Free energy of a four-state model with exclusions on the square lattice

Each site of the infinite square lattice is in one of the states a, b, c, d. Nearest neighbours may not form the pairs cd or dd, in either order. The states have activities (1, 2, 3, 1). Bound κ = lim Z^(1/N), where Z sums these weights on a rectangle of N sites with free boundaries. The free energy per site is −kT ln κ.

Bounds are rounded outwards (lower ones down, upper ones up), and the gaps between them come from the printed numbers.

Let λₙ and μₙ be the growth factors of Z per row on an open strip and on a cylinder, with rows of n sites. Building Z column by column instead uses a matrix S that is symmetric, because the weights are mirror symmetric. Rayleigh's principle for S, with half of a strip as trial vector, gives κ^(n−m) ≥ λₙ/λₘ for odd m < n, and tr Sⁿ gives κⁿ ≤ μₙ for even n (Calkin–Wilf).

Each growth factor is the top eigenvalue of a transfer matrix T. Rows equivalent under spatial symmetry form one class, as do those joined by a slash, which continue alike. Entry (i, j) sums the weights of all rows of class j that can follow one of class i. Rows that are forbidden, or that nothing can follow, are left out.

Strip of 1, on a/b, c, d: T = [3 3 1; 3 3 0; 3 0 0] has the characteristic factor x³ − 6x² − 3x + 9, so λ₁ ≈ 6.2496.
Strip of 2, on aa/ab/bb, ac/bc, ad/bd, cc: T = [9 18 6 9; 9 18 3 9; 9 9 3 0; 9 18 0 9] has the characteristic factor x³ − 39x² + 27x + 972, so λ₂ ≈ 37.594. Closing it changes nothing, so μ₂ = λ₂.
Strip of 3, on aaa/aab/aba/abb/bab/bbb, aac/abc/bac/bbc, aad/abd/bad/bbd, aca/acb/bcb, acc/bcc, ada/adb/bdb, cac/cbc, cad/cbd, ccc, dad/dbd: T = [27 54 18 27 54 9 27 18 27 3; 27 54 9 27 54 9 27 9 27 0; 27 27 9 27 27 9 0 0 0 0; 27 54 18 27 54 0 27 18 27 3; 27 54 9 27 54 0 27 9 27 0; 27 54 18 0 0 0 27 18 0 3; 27 54 0 27 54 9 27 0 27 0; 27 27 0 27 27 9 0 0 0 0; 27 54 0 27 54 0 27 0 27 0; 27 0 0 27 0 9 0 0 0 0] maps (50, 48, 25, 49, 47, 27, 46, 24, 45, 13) to (11424, 10944, 5706, 11181, 10701, 6105, 10503, 5481, 10260, 2916), so 2916/13 ≤ λ₃ ≤ 11424/50. Numerically, λ₃ ≈ 228.03.
Cylinder of 3, on aaa/aab/abb/bbb, aac/abc/bbc, aad/abd/bbd, acc/bcc, ccc: T = [27 81 27 81 27; 27 81 18 81 27; 27 54 18 27 0; 27 81 9 81 27; 27 81 0 81 27] maps (2, 2, 1, 2, 2) to (459, 450, 234, 441, 432), so 432/2 ≤ μ₃ ≤ 234. Numerically, μ₃ ≈ 223.18.
Cylinder of 4, on aaaa/aaab/aabb/abab/abbb/bbbb, aaac/aabc/abac/abbc/abcb/bbbc, aaad/aabd/abad/abbd/abdb/bbbd, aacc/abcc/bbcc, acac/acbc/bcbc, acad/acbd/bcbd, accc/bccc, adad/adbd/bdbd, cccc: T = [81 324 108 324 162 108 324 18 81; 81 324 81 324 162 81 324 9 81; 81 243 81 162 81 54 81 9 0; 81 324 54 324 162 54 324 0 81; 81 324 54 324 162 54 324 9 81; 81 243 54 162 81 54 81 9 0; 81 324 27 324 162 27 324 0 81; 81 162 54 0 81 54 0 9 0; 81 324 0 324 162 0 324 0 81] maps (43, 42, 22, 41, 41, 22, 40, 12, 39) to (58104, 56808, 29970, 55512, 55620, 29376, 54324, 16092, 53136), so 29376/22 ≤ μ₄ ≤ 53136/39. Numerically, μ₄ ≈ 1354.9.

Each eigenvalue lies between a Rayleigh quotient and the largest ratio (Tv)ᵢ/vᵢ of a positive vector (Collatz–Wielandt), and what follows uses those enclosures unrounded, or the exact values. The table takes the best m, and gives the least gap so far in ln κ over the estimated entropy, Δ ≈ 1.05 per site. The time at n = 5 includes finding μ₅.
n | m | κ ≥ | κ ≤ | gap/Δ | time
2 | 1 | 6.0154 | 6.1314 | 1.8% | <0.01 s
3 | 1 | 6.0405 | – | 1.4% | <0.01 s
4 | 3 | 6.06605 | 6.06705 | 0.016% | <0.01 s
5 | 3 | 6.06631 | – | 0.012% | 0.02 s
6 | 5 | 6.066606 | 6.066619 | 0.00020% | 0.07 s
7 | 5 | 6.0666098 | – | 0.00014% | 0.06 s
8 | 7 | 6.06661382 | 6.06661400 | 2.8×10⁻⁶% | 2 s
9 | 7 | 6.06661387 | – | 2.0×10⁻⁶% | 2 s

Parity matters here: μ₃^(1/3) = 6.06578 is below κ. The trial vector may also weight the states a, b, c, d along each side of the strip: (2, 2, 2, 1) lifts √(λ₃/λ₁) from 6.04050 to 6.06613, and (6, 3, 4, 2) lifts √(λ₅/λ₃) from 6.0663177 to 6.0666066.

Altogether 6.06661387 ≤ κ ≤ 6.06661400, so 1.802800602 ≤ ln κ ≤ 1.802800625. With all weights raised to the powers 1 ∓ 0.0005, μ₈ gives κ ≤ 6.06431797 and κ ≤ 6.06891120. As ln κ is convex in that power, chords to κ ≥ 6.06661387 bound its slope, the mean log weight per site: 0.75703 ≤ ⟨ln w⟩ ≤ 0.75723. So the entropy has 1.04557 ≤ ln κ − ⟨ln w⟩ ≤ 1.04578.